Young-diagram inequalities for the SU(3) chain of linked isosceles triangles

For each n ∈ ℤ, the sites aₙ, bₙ and cₙ have three states (colours), P swaps two sites, and

H = Σₙ [4 [P(aₙ, bₙ) + P(bₙ, cₙ)] + 8 P(aₙ, cₙ) + 3 P(cₙ, aₙ₊₁)].

Bound the ground-state energy per cell, e, in exact rationals.

Bounds and percentage ranges are rounded outwards (lower ends down, upper ends up). The gap and percentages come from the printed bounds.

Averaged over n, let x = ⟨P(aₙ, bₙ) + P(bₙ, cₙ)⟩/2, y = ⟨P(aₙ, cₙ)⟩ and z = ⟨P(cₙ, aₙ₊₁)⟩, so that e = 8x + 8y + 3z. A block here is two groups of sites, with one coupling inside each and one between them. The sum P(A) of all swaps in a group equals Σ(column − row) over the boxes of its Young diagram, which has at most three rows and is written by row lengths. The swaps across are P(A; B) = P(A ∪ B) − P(A) − P(B), and α⊗β → γ gives the diagrams of A, B and A ∪ B. A block's lowest level, averaged over its images under the lattice's symmetries, is a linear inequality on the means, and a linear program combines these.

Single bonds give x ≥ −1, y ≥ −1 and z ≥ −1, so e ≥ −8 − 8 − 3 = −19. Such blocks of three gain nothing in x, y and z alone.

Blocks of four sites:
- P(a₁, b₁, a₂; c₁) is least for [21]⊗[1] → [211], at −2 − 0 = −2, so x + y + z ≥ −2 (the last optimum had −3).
Then e = 5x + 3(x + y + z) + 5y ≥ −5 − 6 − 5 = −16. An optimal point is x = −1, y = −1, z = 0. Such blocks of five or six gain nothing in x, y and z alone.

All two-group blocks of up to six among seven consecutive sites (ordered a₁, b₁, c₁, a₂, …), with 12 unknowns, stay at −16.

From above, take products of antisymmetrized blocks. A swap is −1 inside one, and between blocks its mean is the chance of equal colours. Periods of 1, 2, 3 and 4 cells were searched.
- Single sites, repeated every cell: give colour 1 to a₁, colour 2 to b₁ and colour 3 to c₁. Then x = 0, y = 0 and z = 0, so e ≤ 0.
- Pairs, repeated every two cells: antisymmetrize a₁c₁ in colours {1, 2} and a₂c₂ in colours {1, 3}; give colour 2 to b₂ and colour 3 to b₁. Then x = 0, y = −1 and z = 1/4, so e ≤ −29/4 = −7.25.
- Up to three sites, repeated every cell: antisymmetrize a₁b₁c₁ in a singlet. Then x = −1, y = −1 and z = 1/3, so e ≤ −15.

Numerically, weighted clusters of 9 sites certify e ≥ −15.2444 (0.8 s for the best cluster tried), and a matrix-product state of bond dimension 32 certifies e ≤ −15.2406 (2 s). The gap between the rational bounds −16 and −15 is 1.00, about 4.6% of the best upper bound's depth below the infinite-temperature energy of 19/3. By the numerical bounds, the rational lower bound's own error is 75 to 76% of that gap.

The matrix-product state has x = −0.987, y = −0.981 and z = 0.168 (uncertified). Its excess over −16 is the sum of each inequality's slack times its multiplier:

inequality | slack | multiplier | product
x ≥ −1 | 0.013 | 5 | 0.065
x + y + z ≥ −2 | 0.200 | 3 | 0.600
y ≥ −1 | 0.019 | 5 | 0.095

These products, from the rounded means, add up to 0.760.

With coupling J on the z bonds, e = 8x + 8y + Jz. The inequalities above give:

J | optimal x, y, z | e ≥
0 to 8 | −1, −1, 0 | −16
8 to 32 | 0, −1, −1 | −8 − J